Bounds from closed walks for the mass-imbalanced Hubbard model on the two-leg ladder at n = 1

Spin-½ electrons move on an infinite one-dimensional lattice with sites A and B in each cell. Each cell's bonds, with the far end's cell offset in brackets, are of two types:
  α (legs): A–A(1), B–B(1)
  β (rungs): A–B
Each site has three bonds.

  H = Σ_bonds [−t↑ T↑_ij − t↓ T↓_ij] + Σ_sites U d_i,

with T↑_ij = c†_i↑ c_j↑ + h.c., T↓_ij = c†_i↓ c_j↓ + h.c., n_i = n_i↑ + n_i↓ and d_i = n_i↑ n_i↓. Here t↑ = 1, t↓ = 0.2 and U = 6. There is n = 1 electron per site, with any magnetization, and e is the ground-state energy per site. What do closed walks prove about e and ⟨d⟩?

Bounds are rounded outwards (lower ones down, upper ones up). Gaps come from the printed bounds, as does the percentage after “at least”, which is rounded down.

The Langer–Mattis bound. The lattice is bipartite, so averaging over particle–hole conjugation makes every ⟨n_iσ⟩ = ½. Then b_iσ = (2n_i,−σ − 1)c_iσ has {b, b†} = 1 and ⟨{c, b†}⟩ = 0, so c and b obey Pauli's principle as two orbitals would. Since d = (c†b + b†c)/4 + n_σ/2, H is quadratic in them apart from U/4 per site, and a level ε of the spin-up hopping matrix gives the block [[ε, 1.25], [1.25, 0]] for spin up and 0.2 times that for spin down, with U shared in the ratio of the hoppings. Filling the negative levels gives
  e ≥ 1.5 − avg √(0.36ε² + 2.25),
where avg is the mean over that matrix's spectrum. Freezing the down spins on either sublattice, with equal probability, puts the up spins in a staggered potential ±3, so
  e ≤ 1.5 − avg √(0.25ε² + 2.25).

At wave number k the levels solve ε² + (4 cos k)ε + 1 + 2 cos 2k = 0. Let w count the walks of j steps to each site. Then Σw², averaged over the start, is M_2j = avg ε^2j.
  From A (and likewise B), by j:
    1: 1 on A(−1), B, A(1). Σw² = 3.
    2: 3 on A; 2 on B(−1), B(1); 1 on A(−2), A(2). Σw² = 19.
    3: 7 on B; 6 on A(−1), A(1); 3 on B(−2), B(2); 1 on A(−3), A(3). Σw² = 141.
    4: 19 on A; 16 on B(−1), B(1); 10 on A(−2), A(2); 4 on B(−3), B(3); 1 on A(−4), A(4). Σw² = 1107.
    5: 51 on B; 45 on A(−1), A(1); 30 on B(−2), B(2); 15 on A(−3), A(3); 5 on B(−4), B(4); 1 on A(−5), A(5). Σw² = 8953.
    6: 141 on A; 126 on B(−1), B(1); 90 on A(−2), A(2); 50 on B(−3), B(3); 21 on A(−4), A(4); 6 on B(−5), B(5); 1 on A(−6), A(6). Σw² = 73789.
So M_2 = 3, M_4 = 19, M_6 = 141, M_8 = 1107, M_10 = 8953 and M_12 = 73789.

In x = ε², the square root has negative even derivatives and positive odd ones. So Gauss's quadrature overestimates its mean, and Radau's, with an extra node at x = 0, underestimates it.
  One Gauss node, at M_2: e ≥ 1.5 − √(0.36 × 3 + 2.25) ≥ −0.3249.
  One Radau node, at M_4/M_2 = 19/3 with weight M_2²/M_4 = 9/19: 1.5 − (10/19) × 1.5 − (9/19)√(0.25 × 19/3 + 2.25) gives e ≤ −0.2168.
More nodes are zeros of the orthogonal polynomials P_(j+1) = εP_j − a_j P_(j−1), with a_j = 3, 10/3, 31/15, 303/155, 8530/3131, 330863/172306. Each sum is of weight × square root, and its bound is certified from unrounded values.
  Gauss, to M_6: 5x² − 42x + 31 = 0 at 0.81769 and 7.58231; 0.67739 × 1.59511 + 0.32261 × 2.23151 ≈ 1.80042, so e ≥ −0.3005.
  Radau, to M_8: 31x² − 321x + 576 = 0 at 2.30949 and 8.04535; 0.35069 × 1.50000 + 0.38772 × 1.68148 + 0.26159 × 2.06430 ≈ 1.71798, so e ≤ −0.2179.
  Gauss, to M_10: 101x³ − 1321x² + 4188x − 1706 = 0 at 0.47631, 4.24092 and 8.36198; 0.56099 × 1.55611 + 0.22766 × 1.94338 + 0.21135 × 2.29354 ≈ 1.80013, so e ≥ −0.3002.
  Radau, to M_12: 1706x³ − 25589x² + 104661x − 89684 = 0 at 1.16090, 5.30914 and 8.52937; 0.23802 × 1.50000 + 0.39226 × 1.59381 + 0.18908 × 1.89137 + 0.18064 × 2.09340 ≈ 1.71799, so e ≤ −0.2179.
Walks of 16, 24 or 32 steps give −0.3002 ≤ e ≤ −0.2179, in <0.1 s. By Radau's rule the lower formula is at most −0.3001.

Anderson's bound instead spreads one cell of H − μN over equivalent terms of an operator h on the sites A0 B0 A1 B1 A2 B2, numbered from 1, and takes its lowest level over all particle numbers. Sites are named by position, so B1 is site B of cell 1. The best weights, at μ = 3.23, round to
  h = −0.4(T↓_13 + T↓_24 + T↓_35 + T↓_46)/4 − 0.02(T↓_12 + T↓_56)/2 − 0.18 T↓_34 − 2(T↑_13 + T↑_24 + T↑_35 + T↑_46)/4 − 0.16(T↑_12 + T↑_56)/2 − 0.84 T↑_34 + 1.38(d_1 + d_2 + d_5 + d_6)/4 + 10.62(d_3 + d_4)/2 − (n_1 + n_2 + n_5 + n_6)/4 − 5.46(n_3 + n_4)/2.
With 0, 1, 2, … electrons the lowest levels are about 0.00, −3.72, −5.86, −6.26, −6.58, −6.81, −6.995, −6.969, −6.89, −6.72, −6.48, −4.49, −0.92. The proved minimum gives e ≥ [−6.9947 + 3.23 × 2]/2 ≥ −0.2674.
Below, U varies, and the best bounds' gap is relative to |upper bound|. The upper bound is the better of the frozen state and a staggered Fermi sea.
U | Langer–Mattis | cluster | upper bound | gap
1.5 | −0.6041 | −0.6809 | −0.5103 | 18%
3 | −0.4588 | −0.4703 | −0.3472 | 32%
6 | −0.3002 | −0.2674 | −0.2179 | 23%
12 | −0.1701 | −0.1382 | −0.1200 | 15%
24 | −0.0887 | −0.0694 | −0.0618 | 12%
The cluster is better at U = 6, 12 and 24. At large U the two formulas tend to −2.16/|U| and −1.5/|U|.

At U = 6, a matrix-product state of bond dimension 100 improves the upper bound to −0.2380, so at least 24% of the gap between the two 32-step bounds lies on the upper side. Thus −0.2674 ≤ e ≤ −0.2380. The lower bound comes from the cluster, as worked above. Since e is concave in U with slope ⟨d⟩, the chord to U = 12 gives ⟨d⟩ ≥ (−0.1382 + 0.2380)/6 ≥ 0.016, and that to U = 3 gives ⟨d⟩ ≤ (−0.2380 + 0.4588)/3 ≤ 0.074. Uncertified, the lower formula's slope is 0.036, and the best trial state has 0.032.